A moment bootstrap for the Hubbard model on the trimerized chain at n = 1

Spin-½ electrons move on an infinite one-dimensional lattice with sites A, B and C in each cell. Each cell's bonds, with the far end's cell offset in brackets, are of two types:
  α (in trimers): A–B, B–C, with t = 1
  β (between trimers): C–A(1), with t = 0.7
Each site has two bonds.

  H = −Σ_bonds t T_ij + Σ_sites (U/2) q_i²,

with T_ij = Σ_σ (c†_iσ c_jσ + h.c.) and q_i = n_i − 1. Here U = 4. There is n = 1 electron per site, and e is the ground-state energy per site. Which families of operators raise the lower bound on e most?

Bounds on e are rounded outwards (lower ones down, upper ones up). Gaps and percentages come from the rounded bounds.

For any operators O_a, the matrix ⟨O_a† O_b⟩ is positive semidefinite. The expectation values (moments) of a ground state averaged over the symmetries of H, particle–hole included, obey this. So the least energy of all symmetric moments that do, and that have the given density, is a lower bound, which a sum of squares certifies. Sites are named by position, so B1 is site B of cell 1. The equations of motion
  [c↑(A1), H] = −0.7 c↑(C0) + 4(n↓(A1) − ½) c↑(A1) − c↑(B1),
  [c↑(B0), H] = −[c↑(A0) + c↑(C0)] + 4(n↓(B0) − ½) c↑(B0)
suggest which O to try.

Positive density matrices on single bonds, kept throughout, give e ≥ −1.05913. At that optimum the amplitudes g = ⟨c†_i↑ c_j↑⟩ around site A have Σg² = 2 × 0.437² ≈ 0.382, above Pauli's limit ⟨n↑⟩(1 − ⟨n↑⟩) = 0.500 × 0.500 ≈ 0.250. Operators are taken from windows: those of radius 0 to 8, counted in bonds, around the sites C0 A1 hold 2, 4, 6, 8, …, 16 and 18 sites. Taking as O every c_i and c†_i in the largest window gives −0.92025. That optimum has Σg² = 2 × 0.320² ≈ 0.205. The site is empty, spin up, spin down or doubly occupied with probabilities 0.0579, 0.4421, 0.4421 and 0.0579, for which Cauchy–Schwarz allows 0.4421(√0.0579 + √0.0579)² ≈ 0.102, so no state has these moments. Adding b_iσ = (2n_i,−σ − 1)c_iσ gives −0.58573. With windows of radius 0, 1, 2, 3, 5 and 8 this bound is −1.05913, −0.74181, −0.59251, −0.58707, −0.58581 and −0.58573.

Upper bounds come from trial states. Uncorrelated sites, filled at random so as to minimize just the on-site terms, have energy 0. A Hartree–Fock state in a doubled cell (local spins up to 0.41, hardly any net spin) gives e ≤ −0.39415. Matrix-product states of bond dimension 16, 40 and 100 give e ≤ −0.48902, −0.49024 and −0.49035. A gap is the distance from a lower bound to −0.49035, relative to the energy 0.49035 gained over the uncorrelated sites.

Each round now tries every remaining family and keeps the best. One-site operators fill the window of radius 6, and the others that of radius 5, which has 11 bonds. Here a pair i, j is a bond; a triple i, j, k is any three connected sites; l is two bonds from i; S is the spin. Adjoints and all spin components are included. The 4-site ρ is the density matrix of the sites B0 C0 A1 B1. A ground state also has ⟨[H, O]⟩ = 0, which is tried for number-conserving O of low degree whose equation needs no new moments. Trials above a size limit were skipped. Each entry is the rise of the rounded lower bound, in percent of the distance 0.09538 from −0.58573 to the upper bound, and 0 stands for anything under 0.05.
family | new moments at first | round 1 | round 2 | round 3 | round 4 | round 5 | round 6
{n_i, n_i², S_i, c†_i c_j} | 166 | 0.4 | 0 | 0 | 0 | 0.1 | 0
{c_i c_i, c_i c_j} | 58 | 0 | 0 | 0 | 0 | 0 | 0
q_i c_j | 105 | 16.4 | 0.7 | 0.9 | 0.7 | 1.2 | 2.0
S_i c_j | 134 | 59.3 | kept | kept | kept | kept | kept
c†_i c_j c_j | 104 | 8.4 | 0.9 | 1.8 | 1.1 | 1.7 | kept
S_i S_j | 52 | 0 | 0 | 0 | 0 | 0 | 0
{c†_i b_j, b†_i b_j} | 303 | 0 | 0 | 0 | 0 | 0 | 0
S_i b_j | 134 | 35.0 | 12.0 | kept | kept | kept | kept
c†_i c_j c_k | 481 | 15.9 | 6.8 | 4.8 | not tried | not tried | not tried
q_i q_j c_k | 211 | 0 | 0 | 0.5 | 0.1 | 0.6 | not tried
c_i c_j c_k | 48 | 0 | 0 | 0 | 0 | 0 | 0
S_i c_l | 134 | 27.1 | 7.3 | 6.4 | kept | kept | kept
4-site ρ | 264 | 26.3 | 1.6 | 2.3 | 1.8 | kept | kept
⟨[H, O]⟩ = 0 | 0 | 0 | 0.1 | 0.1 | 0 | 0.1 | 0.1
Most of what 4-site ρ offered in round 1 is also supplied by S_i c_j.

In the ladder each row adds to those above it. The last columns are some uncertified means at one optimum. Sums and limits use their unrounded values.
added | moments | largest matrix | seconds for this solve alone | lower bound | gap | q_i² on A and C | T_ij on α | T_ij on β | S_i·S_j on α | S_i·S_j on β | Σg² | its Cauchy–Schwarz limit
bonds only | 14 | 4 | <0.1 | −1.05913 | 116% | 0.257 | 1.748 | 1.748 | −0.557 | −0.557 | 0.382 | 0.191
c_i | 29 | 18 | <0.1 | −0.92025 | 88% | 0.116 | 1.280 | 1.280 | −0.663 | −0.663 | 0.205 | 0.102
b_i | 67 | 36 | <0.1 | −0.58573 | 19% | 0.148 | 1.091 | 0.793 | −0.515 | −0.448 | 0.114 | 0.126
S_i c_j | 201 | 58 | <0.1 | −0.52920 | 7.9% | 0.168 | 1.050 | 0.805 | −0.362 | −0.314 | 0.109 | 0.140
S_i b_j | 428 | 80 | 0.3 | −0.51772 | 5.6% | 0.173 | 1.046 | 0.810 | −0.367 | −0.343 | 0.109 | 0.143
S_i c_l | 731 | 100 | 0.7 | −0.51166 | 4.3% | 0.170 | 1.034 | 0.791 | −0.369 | −0.341 | 0.106 | 0.141
4-site ρ | 958 | 100 | 1 | −0.50998 | 4.0% | 0.169 | 1.035 | 0.778 | −0.369 | −0.332 | 0.105 | 0.141
c†_i c_j c_j | 1188 | 122 | 2 | −0.50832 | 3.7% | 0.169 | 1.035 | 0.769 | −0.369 | −0.330 | 0.104 | 0.140
q_i c_j | 1462 | 144 | 3 | −0.50637 | 3.3% | 0.168 | 1.035 | 0.755 | −0.368 | −0.317 | 0.103 | 0.140
A spin with two neighbours has Σ_j S_i·S_j ≥ −1. In the row 'b_i', site A holds a spin with probability 0.852, which allows −0.852, yet the sum is −0.963. The later rows respect this to 0.01 at that site.

From the bound −0.50637 after round 6, leaving out b_i costs 0.02711; c_i costs 0.02605; S_i c_j costs 0.00821; S_i b_j costs 0.00614; S_i c_l costs 0.00274; c†_i c_j c_j costs 0.00242; 4-site ρ costs 0.00220; q_i c_j costs 0.00195.

The gap 0.01602 of the best bound splits among the terms of H by the difference of their uncertified means:
term | coefficient per site | mean in the bound | in the best trial state | part of the gap
q_i² on A and C | 4/3 | 0.1677 | 0.1625 | −0.0069
q_i² on B | 2/3 | 0.2043 | 0.2040 | −0.0002
T_ij on α bonds | −2/3 | 1.0350 | 1.0242 | 0.0072
T_ij on β bonds | −7/30 | 0.7548 | 0.6868 | 0.0159

Result: −0.50637 ≤ e ≤ −0.49035, a gap of 3.3%. The best mean-field energy found, −0.39415, is too high by 0.09620 to 0.11222.